# Bounds from the two-particle reduced Hamiltonian: 6 electrons in 5 orbitals of [CH₂=CHCH₂···H···H]⁻ with H1 1.10 Å from C2 and 2.07 Å from H10

The reacting complex [CH₂=CHCH₂···H···H]⁻, with H1 1.10 Å from C2 and 2.07 Å from H10, in a straight line. Bond lengths in Å: C2–H5 1.09. We keep 6 electrons in 5 delocalized RHF/6-31G* orbitals, named by their main parts, and freeze the other 20. Filled in the mean field: 1 = σ(C2–H5) + σ(H1–C2), 2 = σ(C2–H5) − σ(H1–C2), 3 = s(H10). Empty: 4 = σ*(C2–H5), 5 = σ*(H1–C2). Only the repulsion integrals that round to at least 20 millihartree in size are kept, and the mean field of the others is included in h.

H = Σ h_pq E_pq + ½ Σ (pq|rs) (E_pq E_rs − δ_qr E_ps), where E_pq = a†_p↑ a_q↑ + a†_p↓ a_q↓. It is defined by these rounded integrals, in units of 5 millihartree, with h_pq = h_qp and (pq|rs) = (qp|rs) = (rs|pq). Any others are zero.
h11 = −496, h22 = −442, h33 = −256, h44 = −291, h55 = −297, h12 = 15, h13 = 14, h14 = −34, h15 = 27, h23 = −12, h24 = −13, h25 = −1, h35 = −27, h45 = 6
(11|11) = 122, (11|22) = 104, (11|33) = 39, (11|44) = 113, (11|55) = 99, (22|22) = 104, (22|33) = 40, (22|44) = 98, (22|55) = 103, (33|33) = 102, (33|44) = 33, (33|55) = 53, (44|44) = 126, (44|55) = 81, (55|55) = 124
(12|12) = 26, (14|14) = 20, (15|15) = 13, (24|24) = 15, (25|25) = 20, (35|35) = 5, (45|45) = 4
(11|12) = 4, (11|13) = −5, (11|14) = 11, (11|15) = −12, (11|23) = 6, (11|25) = 4, (11|35) = 10, (11|45) = −4, (22|12) = −5, (22|13) = −4, (22|14) = 8, (22|15) = −4, (22|23) = 6, (22|24) = 6, (22|35) = 10, (33|12) = −7, (33|23) = −6, (33|25) = −6, (33|35) = −12, (44|12) = 19, (44|13) = −4, (44|15) = −13, (44|23) = 6, (44|24) = −4, (44|25) = 13, (44|35) = 9, (55|12) = −23, (55|13) = −4, (55|14) = 15, (55|23) = 4, (55|24) = 11, (55|25) = −8, (55|35) = 10
(12|14) = −7, (12|15) = −4, (12|24) = −7, (12|25) = 8, (14|15) = −5, (14|24) = 13, (14|25) = 4, (15|25) = −13, (24|25) = 4

Proved bounds are rounded outwards, and the gaps between them come from the printed numbers. Means, estimates and other approximate numbers below are rounded one at a time, so a list of them can miss its exact total in the last digit, and one that shows as zero may just be small. The bounds and gains that are used to compare choices come from unrounded coefficients, so a proof with rounded ones can differ from them. Choices that are combined are tuned again together, so their gains do not simply add.

The aim is to bound the lowest energy E of 6 electrons from below, with a proof that diagonalizes only a two-particle matrix.

## A trial state

H is small enough to diagonalize numerically, so we use the ground state and its energy to choose a short trial state, allowing up to nine configurations and 36 determinants in all. For an upper bound, mix these configurations, where |↑↓220⟩ means a†_1↑ a†_2↓ a†_3↑ a†_3↓ a†_4↑ a†_4↓ acting on the vacuum, and so on:
φ1 = |22200⟩
φ2 = |20202⟩
φ3 = |02220⟩
φ4 = |↑↓220⟩ − |↓↑220⟩
φ5 = |↑↓202⟩ − |↓↑202⟩
φ6 = |20220⟩
φ7 = |02202⟩
φ8 = |022↑↓⟩ − |022↓↑⟩
The determinant |22200⟩ has the energy −2·496 − 2·442 − 2·256 + 122 + 104 + 102 + 4·104 + 4·39 + 4·40 − 2·26 = −1380. By the Slater–Condon rules, the lower triangle of ⟨φi|H + 1380|φj⟩ is
φ1: 0
φ2: 20, 358
φ3: 20, 0, 388
φ4: −26, 0, 42, 766
φ5: 26, −56, 0, 8, 846
φ6: 15, 4, 26, 60, 0, 344
φ7: 13, 26, 4, 0, −74, 0, 454
φ8: −10, 0, 4, 0, −8, 0, 4, 762
Take ψ = 100 φ1 − 6 φ2 − 5 φ3 + 4 φ4 − 4 φ5 − 5 φ6 − 3 φ7 + φ8. Then ⟨ψ|H + 1380|ψ⟩ = −54776 and ⟨ψ|ψ⟩ = 10161, so E ≤ −1380 − 54776/10161 ≤ −1385.39.

## Putting every pair in the lowest pair state

Each of N particles belongs to N − 1 pairs, so H is the sum over all pairs of M/(N − 1), where M = h(1) + h(2) + (N − 1) v(1, 2) is Coleman's reduced Hamiltonian for two particles, and v is the repulsion. If M's lowest eigenvalue is m, then M − m is a sum of projectors on pair states, each of which contributes the square of an operator that removes a pair. There are N(N − 1)/2 pairs, so E ≥ N m/2.

Write s12 for the singlet pair state of orbitals 1 and 2, t12 for their triplets, and so on. The diagonal of M is 2 h_pp + (N − 1)(pp|pp) for s_pp, and h_pp + h_qq + (N − 1)((pp|qq) ± (pq|pq)) for s_pq and t_pq. All eigenvalues below include the off-diagonal elements too, and were bounded in exact arithmetic.

With N = 6 electrons, the diagonal is
s11 −382, s12 −288, s13 −557, s14 −122, s15 −233, s22 −364, s23 −498, s24 −168, s25 −124, s33 −2, s34 −382, s35 −263, s44 48, s45 −163, s55 26
t12 −548, t13 −557, t14 −322, t15 −363, t23 −498, t24 −318, t25 −324, t34 −382, t35 −313, t45 −203
Its lowest singlet and triplet eigenvalues are at least −579.41 and −584.55, so E ≥ −3·584.55 = −1753.65.

The same can be done with the 4 holes. The completely filled state has the energy −140. Holes repel each other as electrons do, and their one-particle matrix is minus the Fock matrix of that state, h′_pq = −h_pq − Σ_r (2 (pq|rr) − (pr|rq)):
h′11 = −277, h′22 = −291, h′33 = −171, h′44 = −446, h′55 = −457, h′12 = 8, h′13 = 15, h′14 = −30, h′15 = 27, h′23 = −20, h′24 = −18, h′25 = −17, h′35 = −29, h′45 = 1

With N = 4 holes, the diagonal is
s11 −188, s12 −178, s13 −331, s14 −324, s15 −398, s22 −270, s23 −342, s24 −398, s25 −379, s33 −36, s34 −518, s35 −454, s44 −514, s45 −648, s55 −542
t12 −334, t13 −331, t14 −444, t15 −476, t23 −342, t24 −488, t25 −499, t34 −518, t35 −484, t45 −672
Its lowest singlet and triplet eigenvalues are at least −655.18 and −677.95, so E ≥ −140 − 2·677.95 = −1495.9.

Holes do better, so go on with holes. The bound is still about 110.5 below the upper bound.

## Limits on how the pairs can be distributed

From now on let s12 and t12 also stand for the mean numbers of hole pairs in those states, and n1 for the mean number of holes in orbital 1. Counting pairs gives 3 n1 = 2 s11 + Σ_q (s1q + t1q), over q ≠ 1. The bound lets all 6 pairs sit in one state, which fermions can't do. None of these quantities can be negative:
- 3 − Σ s, summed over all singlet states, which is half the excess of the total spin squared over its least value.
- 1 − n_p + s_pp, 2 − n_p − n_q + 2 s_pq and 6 − 3 n_p − 3 n_q + 2 t_pq, from squaring the operators that add a pair of holes (the D condition).
- n_p − 2 s_pp, n_p + s_pq − t_pq and 3 n_p − 3 s_pq − t_pq, from squaring the operators that flip a spin in p, or move a particle from p to q without or with a spin matrix (the G condition).
Subtracting any positive multiples of them from H only lowers it, and changes only the diagonal of M and a constant. Subtracting x s_pq or x t_pq lowers that element by 3x, and subtracting x n_p lowers each element by x for each of its particles in p.

Optimizing all 71 quantities together shows that they could raise the bound to about −1414.61 (computed, not proved), and we look for a short proof that comes close to that. We add a few quantities at a time, and stop when the rest would close little of the gap to the upper bound.

## Round 1

The bound so far would be reached by about these numbers of pairs, after sharing out any under 0.1 among the rest:
t45 = 6
They imply n ≈ (0.00, 0.00, 0.00, 2.00, 2.00), against (0.01, 0.02, 0.00, 1.98, 1.98) in ψ. By itself a quantity can help only if it is negative for these numbers, and it can be used most heavily if it is nearly zero in ψ. Each table has a selection of the quantities not yet subtracted. Of those that are clearly negative, it has up to seven that are most negative compared with their effect on M, and any with Σ s. Of those that are clearly positive, it has the one that is smallest in ψ. The last column is what each quantity would add alone, with the best multiples (computed, not proved).

| quantity | for these numbers | in ψ | gain |
| --- | --- | --- | --- |
| 3 − Σ s | 3.00 | 0.00 | 0.0 |
| 1 − n4 + s44 | −1.00 | 0.01 | 66.5 |
| 1 − n5 + s55 | −1.00 | 0.01 | 51.5 |
| 2 − n4 − n5 + 2 s45 | −2.00 | 0.00 | 7.6 |
| n4 + s45 − t45 | −4.00 | 0.02 | 15.0 |
| n5 + s45 − t45 | −4.00 | 0.02 | 15.0 |

Optimizing these together, and leaving out those that add little, leads us to subtract
50(1 − n4 + s44) + 19.5(1 − n5 + s55) + 3.7(n4 + s45 − t45)

This leaves the constant 69.5 to pay, and the diagonal of M becomes
s11 −188, s12 −178, s13 −331, s14 −277.7, s15 −378.5, s22 −270, s23 −342, s24 −351.7, s25 −359.5, s33 −36, s34 −471.7, s35 −434.5, s44 −571.4, s45 −593.3, s55 −561.5
t12 −334, t13 −331, t14 −397.7, t15 −456.5, t23 −342, t24 −441.7, t25 −479.5, t34 −471.7, t35 −464.5, t45 −595.1
Its lowest singlet and triplet eigenvalues are at least −602.75 and −602.71, so E ≥ −140 − 2·602.75 − 69.5 = −1415.

## Where the slack is

As we saw, all the quantities together give about −1414.61. They only change the diagonal of M. The full D, Q and G conditions, whose squares also mix different orbitals, would give about −1385.94 with the same limit on the spin (both computed, not proved).

The lower bound is at most 29.61 below the upper bound. Evaluating each nonnegative part in ψ shows where that slack lies.

| part | slack |
| --- | --- |
| 50(1 − n4 + s44) | 0.40 |
| 19.5(1 − n5 + s55) | 0.15 |
| 3.7(n4 + s45 − t45) | 0.06 |
| the pairs above the lowest eigenvalue of M | 29.00 |

## Result

So −1415.00 ≤ E ≤ −1385.39 is proved for this Hamiltonian. The window is 29.61 wide (about 148 millihartree). Diagonalizing in floating point gives E ≈ −1385.73, which isn't part of the proof.

# The same method for 6 electrons in 5 orbitals of [CH₂=CHCH₂···H···H]⁻ with H1 1.21 Å from C2 and 1.17 Å from H10

The reacting complex [CH₂=CHCH₂···H···H]⁻, with H1 1.21 Å from C2 and 1.17 Å from H10, in a straight line. Bond lengths in Å: C2–H5 1.09. We keep 6 electrons in 5 delocalized RHF/6-31G* orbitals, named by their main parts, and freeze the other 20. Filled in the mean field: 1 = σ(C2–H5) + σ(H1–C2), 2 = σ(C2–H5) − σ(H1–C2) − σ(H1–H10), 3 = σ(H1–C2) − σ(H1–H10). Empty: 4 = σ*(C2–H5), 5 = σ*(C2–H1–H10). Only the repulsion integrals that round to at least 20 millihartree in size are kept, and the mean field of the others is included in h.

H = Σ h_pq E_pq + ½ Σ (pq|rs) (E_pq E_rs − δ_qr E_ps), where E_pq = a†_p↑ a_q↑ + a†_p↓ a_q↓. It is defined by these rounded integrals, in units of 5 millihartree, with h_pq = h_qp and (pq|rs) = (qp|rs) = (rs|pq). Any others are zero.
h11 = −497, h22 = −444, h33 = −323, h44 = −301, h55 = −300, h12 = 13, h13 = −24, h14 = −40, h15 = −12, h23 = 26, h24 = −19, h25 = −13, h34 = 5, h35 = −36, h45 = −5
(11|11) = 119, (11|22) = 94, (11|33) = 58, (11|44) = 113, (11|55) = 89, (22|22) = 94, (22|33) = 66, (22|44) = 90, (22|55) = 97, (33|33) = 90, (33|44) = 51, (33|55) = 82, (44|44) = 126, (44|55) = 75, (55|55) = 124
(12|12) = 23, (13|13) = 5, (14|14) = 21, (15|15) = 10, (23|23) = 13, (24|24) = 13, (25|25) = 18, (35|35) = 16
(11|12) = 10, (11|13) = 11, (11|14) = 8, (11|15) = 9, (11|23) = −14, (11|35) = 17, (11|45) = 5, (22|12) = −5, (22|13) = 7, (22|14) = 7, (22|23) = −10, (22|24) = 5, (22|25) = 5, (22|35) = 12, (33|12) = −12, (33|14) = 6, (33|23) = 12, (33|24) = 4, (33|35) = −12, (44|12) = 21, (44|13) = 8, (44|15) = 10, (44|23) = −17, (44|25) = −9, (44|35) = 18, (55|12) = −21, (55|13) = 6, (55|14) = 14, (55|15) = −6, (55|24) = 7, (55|25) = 17, (55|35) = 7
(12|14) = −7, (12|15) = 4, (12|24) = −5, (12|25) = −9, (13|14) = 5, (13|15) = 4, (13|23) = −6, (13|35) = 6, (14|15) = 5, (14|24) = 13, (14|35) = 5, (15|23) = −4, (15|25) = −11, (23|25) = 5, (23|35) = −12

The aim is to bound the lowest energy E of 6 electrons from below, with a proof that diagonalizes only a two-particle matrix.

## A trial state

H is small enough to diagonalize numerically, so we use the ground state and its energy to choose a short trial state, allowing up to nine configurations and 36 determinants in all. For an upper bound, mix these configurations, where |↑↓220⟩ means a†_1↑ a†_2↓ a†_3↑ a†_3↓ a†_4↑ a†_4↓ acting on the vacuum, and so on:
φ1 = |22200⟩
φ2 = |02220⟩
φ3 = |↑↓220⟩ − |↓↑220⟩
φ4 = |20202⟩
φ5 = |22002⟩
φ6 = |↑↓202⟩ − |↓↑202⟩
φ7 = |20220⟩
φ8 = |02202⟩
φ9 = |↑2↑↓↓⟩ − |↑2↓↓↑⟩ − |↓2↑↑↓⟩ + |↓2↓↑↑⟩
The determinant |22200⟩ has the energy −2·497 − 2·444 − 2·323 + 119 + 94 + 90 + 4·94 + 4·58 + 4·66 − 2·23 − 2·5 − 2·13 = −1435. By the Slater–Condon rules, the lower triangle of ⟨φi|H + 1435|φj⟩ is
φ1: 0
φ2: 21, 385
φ3: −26, 38, 770
φ4: 18, 0, 0, 382
φ5: 16, 0, 0, 13, 308
φ6: 22, 0, 0, −52, 12, 898
φ7: 13, 23, 68, 0, 0, 0, 364
φ8: 10, 0, 0, 23, 5, −82, 0, 495
φ9: −20, −20, 0, 0, −20, 0, 0, 0, 1378
Take ψ = 100 φ1 − 5 φ2 + 4 φ3 − 5 φ4 − 5 φ5 − 3 φ6 − 4 φ7 − 2 φ8 + φ9. Then ⟨ψ|H + 1435|ψ⟩ = −54291 and ⟨ψ|ψ⟩ = 10149, so E ≤ −1435 − 54291/10149 ≤ −1440.34.

## Putting every pair in the lowest pair state

All eigenvalues below include the off-diagonal elements too, and were bounded in exact arithmetic.

With N = 6 electrons, the diagonal is
s11 −399, s12 −356, s13 −505, s14 −128, s15 −302, s22 −418, s23 −372, s24 −230, s25 −169, s33 −196, s34 −369, s35 −133, s44 28, s45 −226, s55 20
t12 −586, t13 −555, t14 −338, t15 −402, t23 −502, t24 −360, t25 −349, t34 −369, t35 −293, t45 −226
Its lowest singlet and triplet eigenvalues are at least −605.43 and −627.86, so E ≥ −3·627.86 = −1883.58.

The same can be done with the 4 holes. The completely filled state has the energy −155. Holes repel each other as electrons do, and their one-particle matrix is minus the Fock matrix of that state, h′_pq = −h_pq − Σ_r (2 (pq|rr) − (pr|rq)):
h′11 = −271, h′22 = −277, h′33 = −247, h′44 = −449, h′55 = −466, h′12 = 2, h′13 = −29, h′14 = −27, h′15 = −14, h′23 = 34, h′24 = −15, h′25 = 1, h′35 = −44

With N = 4 holes, the diagonal is
s11 −185, s12 −197, s13 −329, s14 −318, s15 −440, s22 −272, s23 −287, s24 −417, s25 −398, s33 −224, s34 −543, s35 −419, s44 −520, s45 −690, s55 −560
t12 −335, t13 −359, t14 −444, t15 −500, t23 −365, t24 −495, t25 −506, t34 −543, t35 −515, t45 −690
Its lowest singlet and triplet eigenvalues are at least −696.8 and −697.29, so E ≥ −155 − 2·697.29 = −1549.58.

Holes do better, so go on with holes. The bound is still about 109.2 below the upper bound.

## Limits on how the pairs can be distributed

From now on let s12 and t12 also stand for the mean numbers of hole pairs in those states, and n1 for the mean number of holes in orbital 1. Counting pairs gives 3 n1 = 2 s11 + Σ_q (s1q + t1q), over q ≠ 1. None of these quantities can be negative:
- 3 − Σ s, summed over all singlet states, which is half the excess of the total spin squared over its least value.
- 1 − n_p + s_pp, 2 − n_p − n_q + 2 s_pq and 6 − 3 n_p − 3 n_q + 2 t_pq, from squaring the operators that add a pair of holes (the D condition).
- n_p − 2 s_pp, n_p + s_pq − t_pq and 3 n_p − 3 s_pq − t_pq, from squaring the operators that flip a spin in p, or move a particle from p to q without or with a spin matrix (the G condition).
Subtracting x s_pq or x t_pq lowers that element by 3x, and subtracting x n_p lowers each element by x for each of its particles in p.

Optimizing all 71 quantities together shows that they could raise the bound to about −1473.30 (computed, not proved), and we look for a short proof that comes close to that.

## Round 1

The bound so far would be reached by about these numbers of pairs, after sharing out any under 0.1 among the rest:
t24 = 0.11, t45 = 5.89
They imply n ≈ (0.00, 0.04, 0.00, 2.00, 1.96), against (0.01, 0.01, 0.01, 1.99, 1.99) in ψ. The last column is what each quantity would add alone, with the best multiples (computed, not proved).

| quantity | for these numbers | in ψ | gain |
| --- | --- | --- | --- |
| 3 − Σ s | 3.00 | 0.00 | 0.0 |
| 1 − n4 + s44 | −1.00 | 0.01 | 72.4 |
| 1 − n5 + s55 | −0.96 | 0.01 | 44.2 |
| n2 + s24 − t24 | −0.07 | 0.01 | 0.4 |
| 2 − n4 − n5 + 2 s45 | −1.96 | 0.00 | 0.2 |
| n4 + s45 − t45 | −3.89 | 0.01 | 0.3 |
| n5 + s45 − t45 | −3.93 | 0.01 | 0.3 |

Optimizing these together, and leaving out those that add little, leads us to subtract
76.4(1 − n4 + s44)

This leaves the constant 76.4 to pay, and the diagonal of M becomes
s11 −185, s12 −197, s13 −329, s14 −241.6, s15 −440, s22 −272, s23 −287, s24 −340.6, s25 −398, s33 −224, s34 −466.6, s35 −419, s44 −596.4, s45 −613.6, s55 −560
t12 −335, t13 −359, t14 −367.6, t15 −500, t23 −365, t24 −418.6, t25 −506, t34 −466.6, t35 −515, t45 −613.6
Its lowest singlet and triplet eigenvalues are at least −622.89 and −622.22, so E ≥ −155 − 2·622.89 − 76.4 = −1477.18.

## Where the slack is

As we saw, all the quantities together give about −1473.30. They only change the diagonal of M. The full D, Q and G conditions, whose squares also mix different orbitals, would give about −1440.88 with the same limit on the spin (both computed, not proved).

The lower bound is at most 36.84 below the upper bound.

| part | slack |
| --- | --- |
| 76.4(1 − n4 + s44) | 0.55 |
| the pairs above the lowest eigenvalue of M | 36.28 |
| rounding of the total and of the rows above | 0.01 |

## Result

So −1477.18 ≤ E ≤ −1440.34 is proved for this Hamiltonian. The window is 36.84 wide (about 184 millihartree). Diagonalizing in floating point gives E ≈ −1440.64, which isn't part of the proof.

# The same method for 6 electrons in 5 orbitals of [CH₂=CHCH₂···H···H]⁻ with H1 2.38 Å from C2 and 0.78 Å from H10

The reacting complex [CH₂=CHCH₂···H···H]⁻, with H1 2.38 Å from C2 and 0.78 Å from H10, in a straight line. Bond lengths in Å: C2–H5 1.09. We keep 6 electrons in 5 delocalized RHF/6-31G* orbitals, named by their main parts, and freeze the other 20. Filled in the mean field: 1 = σ(C2–H5) + σ(H1–H10), 2 = σ(C2–H5) − σ(H1–H10), 3 = sp(C2). Empty: 4 = σ*(H1–H10), 5 = σ*(C2–H5). Only the repulsion integrals that round to at least 20 millihartree in size are kept, and the mean field of the others is included in h.

H = Σ h_pq E_pq + ½ Σ (pq|rs) (E_pq E_rs − δ_qr E_ps), where E_pq = a†_p↑ a_q↑ + a†_p↓ a_q↓. It is defined by these rounded integrals, in units of 5 millihartree, with h_pq = h_qp and (pq|rs) = (qp|rs) = (rs|pq). Any others are zero.
h11 = −434, h22 = −369, h33 = −355, h44 = −234, h55 = −269, h12 = −26, h13 = −15, h15 = −31, h23 = 6, h24 = 24, h25 = −12, h34 = 16, h35 = −5, h45 = 2
(11|11) = 111, (11|22) = 57, (11|33) = 78, (11|44) = 51, (11|55) = 113, (22|22) = 104, (22|33) = 51, (22|44) = 109, (22|55) = 47, (33|33) = 96, (33|44) = 52, (33|55) = 85, (44|44) = 124, (44|55) = 40, (55|55) = 126
(12|12) = 21, (13|13) = 7, (14|14) = 5, (15|15) = 25, (23|23) = 4, (24|24) = 28, (25|25) = 4, (34|34) = 5, (35|35) = 6
(11|12) = 25, (11|23) = −5, (11|24) = −5, (11|34) = −9, (11|35) = 5, (11|45) = −5, (22|12) = −21, (22|23) = 9, (22|34) = 9, (22|45) = 4, (33|12) = 11, (33|13) = 9, (33|15) = 15, (33|23) = −5, (33|24) = −7, (33|25) = 6, (33|34) = −11, (44|12) = −27, (44|15) = 5, (44|23) = 9, (44|24) = −6, (44|34) = 10, (44|45) = 5, (55|12) = 30, (55|23) = −8, (55|24) = −5, (55|34) = −12, (55|45) = −6
(12|23) = −6, (12|34) = −8, (12|45) = −4, (13|15) = 6, (14|24) = −10, (15|25) = 10, (15|35) = −4, (23|24) = 4, (24|34) = 4

The aim is to bound the lowest energy E of 6 electrons from below, with a proof that diagonalizes only a two-particle matrix.

## A trial state

H is small enough to diagonalize numerically, so we use the ground state and its energy to choose a short trial state, allowing up to nine configurations and 36 determinants in all. For an upper bound, mix these configurations, where |↑↓220⟩ means a†_1↑ a†_2↓ a†_3↑ a†_3↓ a†_4↑ a†_4↓ acting on the vacuum, and so on:
φ1 = |22200⟩
φ2 = |20220⟩
φ3 = |02202⟩
φ4 = |↑↓220⟩ − |↓↑220⟩
φ5 = |↑↓202⟩ − |↓↑202⟩
φ6 = |2↑↓20⟩ − |2↓↑20⟩
φ7 = |02220⟩
φ8 = |22002⟩
The determinant |22200⟩ has the energy −2·434 − 2·369 − 2·355 + 111 + 104 + 96 + 4·57 + 4·78 + 4·51 − 2·21 − 2·7 − 2·4 = −1325. By the Slater–Condon rules, the lower triangle of ⟨φi|H + 1325|φj⟩ is
φ1: 0
φ2: 28, 300
φ3: 25, 0, 369
φ4: 20, −46, 0, 748
φ5: −20, 0, 50, 0, 880
φ6: −8, 10, 0, −12, 0, 560
φ7: 5, 21, 0, −138, 0, 0, 507
φ8: 6, 0, 7, 0, 0, 0, 0, 290
Take ψ = 100 φ1 − 10 φ2 − 7 φ3 − 3 φ4 + 3 φ5 + φ6 − 2 φ7 − 2 φ8. Then ⟨ψ|H + 1325|ψ⟩ = −60127 and ⟨ψ|ψ⟩ = 10195, so E ≤ −1325 − 60127/10195 ≤ −1330.89.

## Putting every pair in the lowest pair state

All eigenvalues below include the off-diagonal elements too, and were bounded in exact arithmetic.

With N = 6 electrons, the diagonal is
s11 −313, s12 −413, s13 −364, s14 −388, s15 −13, s22 −218, s23 −449, s24 82, s25 −383, s33 −230, s34 −304, s35 −169, s44 152, s45 −303, s55 92
t12 −623, t13 −434, t14 −438, t15 −263, t23 −489, t24 −198, t25 −423, t34 −354, t35 −229, t45 −303
Its lowest singlet and triplet eigenvalues are at least −633.47 and −632.34, so E ≥ −3·633.47 = −1900.41.

The same can be done with the 4 holes. The completely filled state has the energy −239. Holes repel each other as electrons do, and their one-particle matrix is minus the Fock matrix of that state, h′_pq = −h_pq − Σ_r (2 (pq|rr) − (pr|rq)):
h′11 = −217, h′22 = −206, h′33 = −251, h′44 = −356, h′55 = −392, h′12 = −6, h′13 = −4, h′15 = −9, h′23 = 2, h′24 = 16, h′34 = 13, h′35 = 1, h′45 = 1

With N = 4 holes, the diagonal is
s11 −101, s12 −189, s13 −213, s14 −405, s15 −195, s22 −100, s23 −292, s24 −151, s25 −445, s33 −214, s34 −436, s35 −370, s44 −340, s45 −628, s55 −406
t12 −315, t13 −255, t14 −435, t15 −345, t23 −316, t24 −319, t25 −469, t34 −466, t35 −406, t45 −628
Its lowest singlet and triplet eigenvalues are at least −634.82 and −630.64, so E ≥ −239 − 2·634.82 = −1508.64.

Holes do better, so go on with holes. The bound is still about 177.8 below the upper bound.

## Limits on how the pairs can be distributed

From now on let s12 and t12 also stand for the mean numbers of hole pairs in those states, and n1 for the mean number of holes in orbital 1. Counting pairs gives 3 n1 = 2 s11 + Σ_q (s1q + t1q), over q ≠ 1. None of these quantities can be negative:
- 3 − Σ s, summed over all singlet states, which is half the excess of the total spin squared over its least value.
- 1 − n_p + s_pp, 2 − n_p − n_q + 2 s_pq and 6 − 3 n_p − 3 n_q + 2 t_pq, from squaring the operators that add a pair of holes (the D condition).
- n_p − 2 s_pp, n_p + s_pq − t_pq and 3 n_p − 3 s_pq − t_pq, from squaring the operators that flip a spin in p, or move a particle from p to q without or with a spin matrix (the G condition).
Subtracting x s_pq or x t_pq lowers that element by 3x, and subtracting x n_p lowers each element by x for each of its particles in p.

Optimizing all 71 quantities together shows that they could raise the bound to about −1380.30 (computed, not proved), and we look for a short proof that comes close to that.

## Round 1

The bound so far would be reached by about these numbers of pairs, after sharing out any under 0.1 among the rest:
s45 = 6
They imply n ≈ (0.00, 0.00, 0.00, 2.00, 2.00), against (0.01, 0.02, 0.00, 1.98, 1.99) in ψ. The last column is what each quantity would add alone, with the best multiples (computed, not proved).

| quantity | for these numbers | in ψ | gain |
| --- | --- | --- | --- |
| 3 − Σ s | −3.00 | 0.00 | 4.2 |
| 1 − n4 + s44 | −1.00 | 0.01 | 88.1 |
| n4 − 2 s44 | 2.00 | 0.00 | 0.0 |
| 1 − n5 + s55 | −1.00 | 0.01 | 67.3 |
| 6 − 3 n4 − 3 n5 + 2 t45 | −6.00 | 0.00 | 4.2 |
| 3 n4 − 3 s45 − t45 | −12.00 | 0.04 | 8.4 |
| 3 n5 − 3 s45 − t45 | −12.00 | 0.07 | 8.3 |

Optimizing these together, and leaving out those that add little, leads us to subtract
14.2(3 − Σ s) + 105.6(1 − n4 + s44) + 62(1 − n5 + s55)

This leaves the constant 210.2 to pay, and the diagonal of M becomes
s11 −58.4, s12 −146.4, s13 −170.4, s14 −256.8, s15 −90.4, s22 −57.4, s23 −249.4, s24 −2.8, s25 −340.4, s33 −171.4, s34 −287.8, s35 −265.4, s44 −403, s45 −417.8, s55 −425.4
t12 −315, t13 −255, t14 −329.4, t15 −283, t23 −316, t24 −213.4, t25 −407, t34 −360.4, t35 −344, t45 −460.4
Its lowest singlet and triplet eigenvalues are at least −465.86 and −465.9, so E ≥ −239 − 2·465.9 − 210.2 = −1381.

## Where the slack is

As we saw, all the quantities together give about −1380.30. They only change the diagonal of M. The full D, Q and G conditions, whose squares also mix different orbitals, would give about −1331.39 with the same limit on the spin (both computed, not proved).

The lower bound is at most 50.11 below the upper bound.

| part | slack |
| --- | --- |
| 14.2(3 − Σ s) | 0.00 |
| 105.6(1 − n4 + s44) | 1.28 |
| 62(1 − n5 + s55) | 0.43 |
| the pairs above the lowest eigenvalue of M | 48.39 |
| rounding of the total and of the rows above | 0.01 |

## Result

So −1381.00 ≤ E ≤ −1330.89 is proved for this Hamiltonian. The window is 50.11 wide (about 251 millihartree). Diagonalizing in floating point gives E ≈ −1331.32, which isn't part of the proof.